Stretching zero-point energy of HCCCP

Consider the 4 bonds of HCCCP, leaving out all other motion: 1 is C–C (1.223 Å, a = 1.9 Å⁻¹); 2 is C–C (1.365 Å, a = 1.88 Å⁻¹); 3 is C–P (1.559 Å, a = 1.76 Å⁻¹); 4 is C–H (1.074 Å, a = 1.87 Å⁻¹). With Δrᵢ a bond's extension and aᵢ its Morse parameter, let xᵢ = aᵢΔrᵢ ∈ ℝ, pᵢ = −i∂/∂xᵢ and yᵢ = 1 − exp(−xᵢ). Wilson's kinetic matrix and B3LYP/def2-SVP force constants, rounded and without couplings under 0.4%, give symmetric matrices g and f. In cm⁻¹, H = p·gp + y·fy, with

p·gp = 10.1p₁² + 9.93p₂² + 6.04p₃² + 63.4p₄² − 10(p₁p₂ + p₁p₄) − 9.3p₂p₃,
y·fy = 112000y₁² + 54900y₂² + 74600y₃² + 46300y₄² + 13000y₁y₂ − 5400y₁y₃ − 1400y₁y₄ + 8700y₂y₃.

Bound its lowest eigenvalue E. All claims are about this model, not about experiment.

Bounds, including any figure marked "at least", are rounded outwards (lower ones down, upper ones up); within lower bounds, ε and d·η/2 are rounded up. The percentages below come from the printed numbers.

Uncoupled, each bond would be a Morse oscillator with energy √(gᵢᵢfᵢᵢ) − gᵢᵢ/4, in all 1061.054 + 735.865 + 669.746 + 1697.457 = 4164.122. Since |2gᵢⱼpᵢpⱼ| ≤ ε(gᵢᵢpᵢ² + gⱼⱼpⱼ²) for ε = |gᵢⱼ|/√(gᵢᵢgⱼⱼ), and likewise for f, paying for the cross terms leaves the shares (0.302, −0.101, 0.399, 0.802) of the gᵢᵢ and (0.877, 0.849, 0.902, 0.99) of the fᵢᵢ. With a share that is negative, this way of separating the bonds gives no useful bound.

Completing a square with any vector field F(x) gives p·gp ≥ div F − F·g⁻¹F. Take F = N(y − η) for a matrix N with diagonal d, so that div F = Σdᵢ(1 − yᵢ), and put η = f⁻¹d/2. What remains is a quadratic form, and

E ≥ tr N − d·η/2 whenever f − Nᵀg⁻¹N ⪰ 0.

For N = diag(542.3, 253.5, 307.1, 1520.9) that matrix has the pivots 61000, 35400, 30600, 2.97, and E ≥ 2623.8 − 13.74. The choice N = √(gf) makes the matrix vanish. Its trace is half the sum of the harmonic frequencies 718.4, 1602.4, 2170.5, 3472.8, which before their rounding is at least 3982.07. It has d = (1019.30, 637.01, 617.30, 1708.47) and η = (0.00448, 0.00495, 0.00401, 0.0185), whose unrounded values give d·η/2 ≤ 20.92.

From above, take the product of exp(−bᵢ(1 − mᵢ)xᵢ + bᵢyᵢ), with b = (105.3, 74.36, 111.1, 27.02) and means ⟨y⟩ = m = (0.00463, 0.00583, 0.00433, 0.0186). Its energy is 2071.02 (kinetic) + 2071.47 (variances) + 22.03 (m·fm). Ritz's method multiplies it by polynomials in y. Each distance below is to the best opposite bound, 3961.15 or 3961.66, relative to the anharmonic correction 20.92.

method | bound | distance | time
N diagonal | ≥ 2610.06 | 6460% | 30 ms
N on bonds that meet (10 entries) | ≥ 3875.9 | 410% | 30 ms
N full (16 entries) | ≥ 3961.15 | 2.4% | 7 ms
degree 0 (1 function) | ≤ 4164.6 | 973% | 30 ms
degree 2 (15 functions) | ≤ 3993.4 | 154% | 30 ms
degree 4 (70 functions) | ≤ 3967.7 | 31% | 30 ms
degree 6 (210 functions) | ≤ 3962.9 | 8.4% | 40 ms
degree 8 (495 functions) | ≤ 3961.92 | 3.7% | 40 ms
degree 12 (1820 functions) | ≤ 3961.67 | 2.5% | 80 ms
degree 16 (4845 functions) | ≤ 3961.66 | 2.4% | 200 ms

So 3961.15 ≤ E ≤ 3961.66 for HCCCP, and the uncoupled value is too high by at least 200.

Forcing some entries of N to zero, and maximizing its trace again, shows what the 5 kinds of pair with the largest |NᵢⱼNⱼᵢ| are worth; the loss is the fall in the lower bound. Couplings are relative to the geometric mean of the diagonal, and the correlation of the y's is the Ritz state's.

pairs | bonds | in g | in f | correlation | loss
(2,3) | C–C, C–P | −0.600 | 0.068 | −0.400 | 400
(1,2) | C–C, C–C | −0.499 | 0.083 | −0.327 | 370
(1,4) | C–C, C–H | −0.198 | −0.010 | −0.095 | 230
(1,3) | C–C, C–P | 0 | −0.030 | −0.014 | 75
(2,4) | C–C, C–H | 0 | 0 | −0.013 | 3.6

For other masses, recalculate the full N, and the Ritz value at degree 16 with b and m adapted to the new g. A deuteron on bond 4 makes g₄₄ = 34.18 and 3502.32 ≤ E ≤ 3502.84.

Gaps and ratios use the printed bounds unless stated. Intermediate decimals and uncertified values are each rounded from full precision. The final lower bound is that of the full N, kept to eight decimals.